Two-sided bounds on the three lowest D levels of charges −2, −3, +6 with masses 3, 1, ∞

Particles 1, 2 and 3 have charges −2, −3, +6 and masses 3, 1, ∞, and move in continuous space. With ħ = 1,
H = p₁²/6 + p₂²/2 − 12/r₁ − 18/r₂ + 6/r₁₂,
where r₁ and r₂ are measured from particle 3.
The D sector has L = 2 and even parity. Its continuum starts at E∞ = −216, the 1s energy of the pair (1, 3). Enclose its lowest levels E₁ ≤ E₂ ≤ E₃, relative to the binding energies Bₖ = E∞ − Eₖ.

Bounds and the final ranges are rounded outwards (lower ends down, upper ends up). Gaps, shortfalls and percentages in the text come from the printed numbers, unless stated otherwise.

Dropping the repulsion. Removing the positive term 6/r₁₂ lowers every level and leaves the hydrogenic energies −216/n₁² − 162/n₂², of which those with both particles above 1s lie in the continuum. So E₁ ≥ −234.000 (1s3d), E₂ ≥ −226.125 (1s4d), E₃ ≥ −222.480 (1s5d) and E₄ ≥ −220.500 (1s6d). Particle 1's orbital is named first. The radial functions begin 1s ∝ exp(−36r₁), 3d ∝ r₂² exp(−6r₂), 4d ∝ r₂²(1 − 1.5r₂) exp(−4.5r₂), 5d ∝ r₂²(1 − 2.4r₂ + 1.23r₂²) exp(−3.6r₂) and 6d ∝ r₂²(1 − 3r₂ + (18/7)r₂² − (9/14)r₂³) exp(−3r₂).

Bazley's projection. Part of the repulsion can be put back: summed over the lowest j of these states, Cauchy–Schwarz gives 1/r₁₂ ≥ Σ |m⟩(D⁻¹)ₘₙ⟨n| with Dₘₙ = ⟨m|r₁₂|n⟩. For 1s3d, 1s4d, 1s5d and 1s6d,
D ≈ [0.585, −0.188, −0.0735, −0.0431; −0.188, 1.17, −0.343, −0.135; −0.0735, −0.343, 1.92, −0.528; −0.0431, −0.135, −0.528, 2.83],
6D⁻¹ ≈ [11.1, 2.10, 0.921, 0.441; 2.10, 5.91, 1.29, 0.554; 0.921, 1.29, 3.60, 0.746; 0.441, 0.554, 0.746, 2.29],
whose diagonal keeps 93%, 88%, 83% and 76% of their mean repulsions 12.0, 6.75, 4.32 and 3.00. Adding such a matrix, unrounded, to the j energies and diagonalizing gives the bounds below, for some of the j tried. States left out keep their energies, and are named in brackets where they set a bound.
j | up to | E₁ ≥ | E₂ ≥ | E₃ ≥ | E₄ ≥
1 | 1s3d | −226.125 (1s4d) | −223.742 | −222.480 (1s5d) | −220.500 (1s6d)
2 | 1s4d | −224.080 | −222.480 (1s5d) | −220.500 (1s6d) | −219.812
3 | 1s5d | −224.077 | −220.543 | −220.500 (1s6d) | −219.307 (1s7d)
4 | 1s6d | −224.074 | −220.543 | −219.307 (1s7d) | −218.902
5 | 1s7d | −224.072 | −220.543 | −218.905 | −218.532 (1s8d)
6 | 1s8d | −224.071 | −220.542 | −218.905 | −218.015
15 | 1s17d | −224.067 | −220.540 | −218.904 | −218.015

Temple and Lehmann. Take the bound on E₄ as ρ = −218.015. No level lies between E₃ and ρ, so (H − E₃)(H + 218.015) ≥ 0. Any ψ with ⟨H⟩ < −218.015 and variance σ² then gives E₃ ≥ ⟨H⟩ − σ²/(−218.015 − ⟨H⟩). Temple's bound uses the third Rayleigh–Ritz function, and Lehmann's the function that maximizes the right-hand side, among
ψ = [w₂²P(Ω) + w₁w₂P(Ω − 2) + w₁²P(Ω − 4)] exp(−36r₁ − 2.4r₂) + [w₁²P(Ω − 1) + w₁w₂P(Ω − 2)] exp(−3.6r₁ − 18r₂) + [w₂²P(Ω − 2) + w₁w₂P(Ω − 3)] exp(−28r₁ − 28r₂),
where wⱼ = xⱼ + iyⱼ, and each P(n) is any polynomial of degree n in r₁, r₂, r₁₂ (absent for n < 0). For φ = w₂² exp(−36r₁ − 2.4r₂), with θᵢ the angle at particle i,
Hφ/φ ≈ −218.88 − 10.8/r₂ + 6/r₁₂,
[H, r₁₂]φ/φ ≈ −10/(3r₁₂) + 12 cos θ₁ + 2.4 cos θ₂ + 2w₁/(w₂r₁₂),
so a factor 1 + 4.5r₁₂ cancels φ's pole at r₁₂ = 0. The table gives the Ritz upper bound, that function's variance, the two lower bounds, and the gap from Lehmann to Ritz.
Ω | terms | Ritz | σ² | Temple | Lehmann | gap/B₃ | seconds
1 | 5 | −167.0 | 2.65 | – | – | – | 0.01
2 | 17 | −218.880 | 0.0858 | −218.980 | −218.976 | 0.033 | 0.05
3 | 43 | −218.8801 | 0.0683 | −218.960 | −218.936 | 0.019 | 0.1
4 | 90 | −218.8802 | 0.0401 | −218.927 | −218.905 | 0.0086 | 0.4
5 | 165 | −218.8803 | 0.0160 | −218.899 | −218.8886 | 0.0029 | 1
6 | 275 | −218.88036 | 0.00500 | −218.8862 | −218.8831 | 9.5e-4 | 3
Up to Ω = 1 the Ritz value exceeds −218.015, so no lower bound is given. Interval arithmetic certifies −218.8831 ≤ E₃ ≤ −218.88036, and the upper bound gives the scale B₃ ≈ 2.880.

A certificate of 10 terms:
ψ = (1 − 1.53r₂ + 0.0292r₁₂ + 0.439r₂² − 0.0352r₂r₁₂ + 0.0375r₂³ + 0.00944r₂²r₁₂) w₂² exp(−36r₁ − 2.4r₂) + (−3.75r₂ − 3.28r₁ + 5.77r₁₂) w₂² exp(−28r₁ − 28r₂)
has ⟨H⟩ ≈ −218.8760 and σ² ≈ 0.0554. Subtracting 0.0554/0.861 gives E₃ ≥ −218.941, which is 0.021 B₃ short of the upper bound. Refitting without each term in turn, with unrounded coefficients, multiplies the shortfall by 5.0, 3.1, 1.2, 1.5, 1.2, 1.1, 1.2, 1.1, 1.1, 1.2. With so few terms the bound is still weaker than Bazley's −218.904.

Lehmann's bound on E₃ at Ω = 4, with other proved values of ρ, each rounded down, and its shortfall from the upper bound −218.88036:
level that ρ bounds, and how | ρ | E₃ ≥ | shortfall/B₃
E₄, Bazley, j = 5 | −218.532 | −218.953 | 0.025
E₄, as above | −218.015 | −218.905 | 0.0086
Lehmann's method can also skip a level. Bazley gives E₅ ≥ −217.48, and if (H − E)(H + 217.48) is negative on a two-dimensional space, then two levels lie in between, so E₃ > E. At Ω = 4 that gives E₃ ≥ −218.901, and cuts the shortfall from 0.0086 to 0.0072 B₃.

Level 2. The lower bound on E₃, rounded down, now serves as ρ = −218.89, with
ψ = [w₂²P(Ω) + w₁w₂P(Ω − 2) + w₁²P(Ω − 4)] exp(−36r₁ − 3.9r₂) + [w₁²P(Ω − 1) + w₁w₂P(Ω − 2)] exp(−5.9r₁ − 18r₂) + [w₂²P(Ω − 2) + w₁w₂P(Ω − 3)] exp(−28r₁ − 28r₂). Its first term has Hφ/φ ≈ −223.605 − 6.3/r₂ + 6/r₁₂.
Ω | terms | Ritz | σ² | Temple | Lehmann | gap/B₂ | seconds
1 | 5 | −219.644 | 7.05 | −229.0 | −224.1 | 0.99 | 0.01
2 | 17 | −220.412 | 1.23 | −221.23 | −220.72 | 0.068 | 0.03
3 | 43 | −220.492 | 0.318 | −220.70 | −220.533 | 0.0091 | 0.08
4 | 90 | −220.5001 | 0.0399 | −220.525 | −220.5069 | 0.0015 | 0.2
5 | 165 | −220.5006 | 0.00551 | −220.5041 | −220.5018 | 2.7e-4 | 0.8
6 | 275 | −220.50070 | 5.76e-4 | −220.50106 | −220.50089 | 4.2e-5 | 3
So −220.50089 ≤ E₂ ≤ −220.50070, and the upper bound gives the scale B₂ ≈ 4.501.

A certificate of 9 terms:
ψ = (1 − 0.39r₂ + 0.22r₁₂ − 0.27r₁r₂ + 0.27r₁r₁₂ − 0.18r₁₂² − 0.72r₂³ − 0.0019r₁r₁₂² + 0.042r₁₂³) w₂² exp(−36r₁ − 3.9r₂)
has ⟨H⟩ ≈ −220.4779 and σ² ≈ 0.134. Subtracting 0.134/1.5879 gives E₂ ≥ −220.563, which is 0.014 B₂ short of the upper bound. Refitted without each term in turn, the shortfall grows by factors of 16, 1.9, 1.6, 1.1, 1.1, 1.4, 58, 1.0, 1.2. With so few terms the bound is still weaker than Bazley's −220.540.

Uncertified moments of three trial functions for E₂, where a cusp is the mean logarithmic slope of ψ at contact:
function | Ritz, Ω = 2 | Lehmann, Ω = 2 | Ritz, Ω = 6
⟨r₁⟩ | 0.04167 | 0.04167 | 0.04167
⟨r₂⟩ | 1.553 | 1.487 | 1.750
⟨r₁₂⟩ | 1.554 | 1.488 | 1.750
⟨1/r₁₂⟩ | 0.8384 | 0.9058 | 0.7500
cusp in r₁ (Kato's value: −36) | −36.00 | −36.00 | −36.00

Level 1. The lower bound on E₂, rounded down, now serves as ρ = −220.51, with
ψ = [w₂²P(Ω) + w₁w₂P(Ω − 2) + w₁²P(Ω − 4)] exp(−36r₁ − 5.2r₂) + [w₁²P(Ω − 1) + w₁w₂P(Ω − 2)] exp(−7.8r₁ − 18r₂) + [w₂²P(Ω − 2) + w₁w₂P(Ω − 3)] exp(−28r₁ − 28r₂). Its first term has Hφ/φ ≈ −229.52 − 2.4/r₂ + 6/r₁₂.
Ω | terms | Ritz | σ² | Temple | Lehmann | gap/B₁ | seconds
0 | 1 | −223.2 | 8.78 | −226.5 | −226.5 | 0.41 | 0.01
1 | 5 | −223.944 | 1.09 | −224.27 | −224.13 | 0.023 | 0.01
2 | 17 | −223.9976 | 0.2283 | −224.064 | −224.029 | 0.0039 | 0.03
3 | 43 | −224.00129 | 0.0374 | −224.013 | −224.0084 | 8.9e-4 | 0.09
4 | 90 | −224.00148 | 0.00694 | −224.0035 | −224.0027 | 1.5e-4 | 0.3
5 | 165 | −224.001493 | 8.30e-4 | −224.00174 | −224.00166 | 2.1e-5 | 0.9
6 | 275 | −224.001494 | 1.72e-4 | −224.001544 | −224.001526 | 4.0e-6 | 3
So −224.001526 ≤ E₁ ≤ −224.001494, and the upper bound gives the scale B₁ ≈ 8.001.

A certificate of 8 terms:
ψ = (1 + 1.3r₂ + 0.51r₁₂ − 1.8r₁r₂ + 1.8r₁r₁₂ − 0.48r₁₂² + 1.2r₂³ + 0.15r₁₂³) w₂² exp(−36r₁ − 5.2r₂)
has ⟨H⟩ ≈ −223.9964 and σ² ≈ 0.0914. Subtracting 0.0914/3.4864 gives E₁ ≥ −224.023, which is 0.0027 B₁ short of the upper bound. Refitted without each term in turn, the shortfall grows by factors of 24, 6.9, 1.9, 1.6, 1.6, 1.4, 4.5, 1.2.

Where the slack in E₁ is. By quadrature, each range of the larger distance holds these shares of the Ritz function's probability and variance:
max(r₁, r₂) | probability at Ω = 4 | σ² at Ω = 2 | σ² at Ω = 4
below 0.01 | < 0.1% | < 0.1% | < 0.1%
0.01 to 0.1 | < 0.1% | 28.5% | 28.3%
0.1 to 0.9 | 58.0% | 59.2% | 60.8%
0.9 to 2 | 41.6% | 11.1% | 8.1%
above 2 | 0.4% | 1.2% | 2.8%

Bazley's slack. At j = 15, with an eigenvector of about 0.881 1s3d − 0.470 1s4d − 0.043 1s5d − 0.023 1s6d + …, the bound E₁ ≥ −224.067 falls short of the best upper bound by 0.0082 B₁. By the unrounded bounds, adding the single state 2p2p recovers 3.6% of the shortfall, 2s3d 0.068%, 2p3p 2.7%, 3p2p 0.44% and 3s3d 0.0083%. Adding 3d2s recovers under 0.001%. These gains needn't add, and these states together recover 6.0%.

What follows. Far out, particle 2 feels −12/r, so B = 72/ν² defines an effective quantum number ν. The last 3 columns show how far each lower bound falls short of the best upper one, divided by that level's scale.
k | Bₖ | ν | no repulsion | Bazley | Lehmann
1 | 8.001494 to 8.001526 | 2.99971 to 2.99972 | 1.2 | 0.0082 | 4.0e-6
2 | 4.50070 to 4.50089 | 3.99960 to 3.99969 | 1.2 | 0.0087 | 4.2e-5
3 | 2.88036 to 2.88310 | 4.997 to 5.000 | 1.2 | 0.0082 | 9.5e-4